Sums of squares for the gap of a 5-state chain with a matrix-product ground state

On an infinite chain with the states |0⟩, |1⟩, |2⟩, |3⟩, |4⟩, Ω has amplitudes ⋯A(s₁)A(s₂)⋯, where
A(0) = [[0,0,2], [1,0,0], [0,2,0]]
A(1) = [[0,1,0], [0,0,1], [−2,0,0]]
A(2) = [[1,0,0], [0,2,0], [0,0,2]]
A(3) = [[2,0,0], [0,−1,0], [0,0,1]]
A(4) = [[0,2,0], [0,0,−2], [−2,0,0]]
In H = Σhᵢ, each h projects 2 adjacent sites on the kernel of their density matrix in Ω. Bound the bulk gap Δ.

All bounds are rounded outwards (lower ones down, upper ones up). The percentage width comes from the printed bounds, as does the percentage after “at least”, which is rounded down.

The entries of A(s₁)A(s₂) give the 2-site states that occur in Ω:
(1,1): −4|01⟩ − 4|04⟩ + |10⟩ + |22⟩ + 2|23⟩ + 2|32⟩ + 4|33⟩ + 2|40⟩
(1,2): 4|00⟩ + 2|12⟩ − |13⟩ + |21⟩ + 2|24⟩ + 2|31⟩ + 4|34⟩ + 4|42⟩ − 2|43⟩
(1,3): 4|02⟩ + 2|03⟩ + |11⟩ − 2|14⟩ + 2|20⟩ + 4|30⟩ + 2|41⟩ − 4|44⟩
(2,1): |02⟩ + 2|03⟩ − 2|11⟩ − 2|14⟩ + 2|20⟩ − |30⟩ + 4|41⟩ + 4|44⟩
(2,2): |01⟩ + 2|04⟩ + 2|10⟩ + 4|22⟩ − 2|23⟩ − 2|32⟩ + |33⟩ − 4|40⟩
(2,3): 2|00⟩ + 2|12⟩ + |13⟩ + 2|21⟩ − 4|24⟩ − |31⟩ + 2|34⟩ − 4|42⟩ − 2|43⟩
(3,1): 2|00⟩ − 2|12⟩ − 4|13⟩ − 4|21⟩ − 4|24⟩ − 2|31⟩ − 2|34⟩ − 2|42⟩ − 4|43⟩
(3,2): 4|02⟩ − 2|03⟩ − 2|11⟩ − 4|14⟩ + 4|20⟩ + 2|30⟩ − 2|41⟩ − 4|44⟩
(3,3): 2|01⟩ − 4|04⟩ − 4|10⟩ + 4|22⟩ + 2|23⟩ + 2|32⟩ + |33⟩ − 4|40⟩
They span 9 of 25 dimensions. Products of length 2 span all 3×3 matrices and 3 sites have exactly 9 zero-energy states. So on any longer stretch those differ only by their end indices, and Ω is the infinite chain's only one. The range of h, split into the parts P that it does not mix, is the orthogonal complement, spanned by these vectors:
P₁: |13⟩ − |21⟩ + |24⟩ + |31⟩ − |42⟩ − |43⟩; |00⟩ − |12⟩ + |13⟩ − |21⟩ − |31⟩ + |34⟩ + |43⟩; |00⟩ − |12⟩ + |13⟩ + |21⟩ + |24⟩ − |31⟩ − |34⟩ − |43⟩; 2|00⟩ + |24⟩ − |34⟩ − |42⟩ + |43⟩; |12⟩ − |13⟩ − |21⟩ + |24⟩ − |31⟩ + |34⟩ − |42⟩ + |43⟩; 2|12⟩ + |13⟩ − |21⟩ + |24⟩ − |31⟩ − |34⟩ − |43⟩
P₂: |23⟩ − |32⟩; 2|01⟩ + |04⟩ + |32⟩ + 2|33⟩ + |40⟩; 2|01⟩ − |04⟩ + 2|22⟩ − |23⟩ − |32⟩ + 3|40⟩; 2|01⟩ + 3|10⟩ − |22⟩ + 2|23⟩ + 2|32⟩ − |40⟩; 2|01⟩ − 3|04⟩ − 2|22⟩ − 3|23⟩ − 2|32⟩ + 2|33⟩
P₃: |14⟩ + |20⟩; |02⟩ − |03⟩ + |14⟩ + |30⟩ + |44⟩; |02⟩ + |03⟩ − 2|11⟩ + |14⟩ − |20⟩ − |30⟩ − |44⟩; 2|03⟩ − 2|11⟩ + |14⟩ + 2|30⟩ − 2|41⟩ + |44⟩; 3|02⟩ + 2|03⟩ + 2|11⟩ − |30⟩ − 3|41⟩ + 2|44⟩

The transfer map E(X) = ΣA(s)XA(s)ᵀ is [[5,5,4], [1,5,5], [8,4,5]] on X₁₁,X₂₂,X₃₃ and [[0,−3,2], [2,3,2], [−6,4,4]] on X₁₂,X₂₃,X₃₁ (likewise transposed). From (x − 14)(x² − x + 4)(x³ − 7x² + 22x − 112)² = 0 its top eigenvalue is λ = 14, with left eigenvector L = diag(1, 1, 1) and right R = diag(61, 49, 76). The next in modulus is 6.32, so the correlation length is 1.26.

One site has density matrix [[561,0,0,0,0], [0,369,0,0,190], [0,0,561,176,0], [0,0,176,369,0], [0,190,0,0,744]]/2604. A single mode Σₓe^(ikx)(Oₓ − ⟨O⟩)Ω is orthogonal to Ω, so Δ is at most its energy f/S, where f and S are the Fourier sums over all x of ⟨O₀†HOₓ⟩ and of the connected Cₓ = ⟨O₀†Oₓ⟩. Cₓ and S come from unrounded values. The 9 best distinct bounds from the |s⟩⟨t|, with k the best multiple of π/2 or π/3 for each O:
O | ⟨O⟩ | C₀, C₁, C₂ | f | k | S | Δ ≤
|0⟩⟨2| | 0 | 187/868, 0.0415, 0.0168 | 0.260 + 0.0318 cos k | 0 | 0.359 | 0.813
|0⟩⟨3| | 0 | 123/868, 0.00795, −0.00422 | 0.162 − 0.00815 cos k | π/3 | 0.158 | 1.000
|1⟩⟨3| | 0 | 123/868, 0.00861, −53/85064 | 0.17093 − 0.012644 cos k | 0 | 0.15966 | 0.992
|2⟩⟨0| | 0 | 187/868, 0.0415, 0.0168 | 0.2731 + 0.02016 cos k | 0 | 0.3589 | 0.818
|2⟩⟨4| | 0 | 2/7, 262/4557, 0.0312 | 0.3582 + 0.001834 cos k | 0 | 0.5096 | 0.707
|4⟩⟨0| | 0 | 187/868, 2/217, −0.0188 | 0.2152 − 0.01582 cos k | π/2 | 0.2568 | 0.839
|4⟩⟨1| | 95/1302 | 0.136, −0.0163, −0.00307 | 0.14141 − 0.038244 cos k | π/2 | 0.14267 | 0.992
|4⟩⟨2| | 0 | 187/868, 262/4557, 0.0312 | 0.2119 + 0.003739 cos k | 0 | 0.4394 | 0.491
|4⟩⟨3| | 0 | 123/868, −26/4557, −26/31899 | 0.1445 − 0.02751 cos k | 0 | 0.1337 | 0.876
Optimizing a plane wave of one tensor B that replaces the A's on 1, 2, 3 sites (36, 180, 900 parameters, 4 s) gives Δ ≤ 0.152, 0.136, 0.134 at k = 0.

Lower bounds. Let εₘ be the least nonzero level of m consecutive terms with open ends. Terms more than 1 apart commute, so their products are ≥ 0, and ‖h‖ ≤ 1. Squaring the block and adding its translates, as Knabe did, then gives Δ ≥ (mεₘ − 1)/(m − 1), which no length below makes positive. More flexibly, a semidefinite program makes Σᵢⱼhᵢhⱼ/(m − |i − j|) − γΣhᵢ/m + Y⊗1 − 1⊗Y ≥ 0 on the block, where Y acts on the excited states of m − 1 terms, within each class of strings that they connect. Over all translates Y cancels and only distant products are missing, so H² ≥ γH and Δ ≥ γ.
m | largest matrix | εₘ ≥ | unknowns in Y | γ | seconds
2 | 42 | 0.1747 | 51 | fails (≈ −0.37) | 0.04
3 | 209 | 0.1552 | 2301 | 0.0892 | 5

What mattered at m = 3. Each version of that inequality is limited by a worst block state (uncertified), whose products at distance 0, 1, … add up to about the best γ, in units of its energy. With Y = 0 it has 26, 52, 22% of its energy on successive terms, whereas Y forces equal shares.
version | % of its energy in the leading parts of h | products by distance | γ
Y = 0 | P₃: 43, P₁: 32, P₂: 25 | 1.000, −1.279, 0.053 | none
no products beyond distance 1 | P₃: 48, P₁: 27, P₂: 25 | 1.000, −1.125 | none
full | P₃: 44, P₁: 33, P₂: 23 | 1.0000, −0.9737, 0.0630 | 0.0892
The best trial state puts 34, 25, 41% of its energy in P₁, P₂, P₃.

So 0.0892 ≤ Δ ≤ 0.134, a width of 33% of the upper bound. The level ε₃ exceeds Δ by at least 15%. A ring of 6 sites has gap 0.133 (uncertified).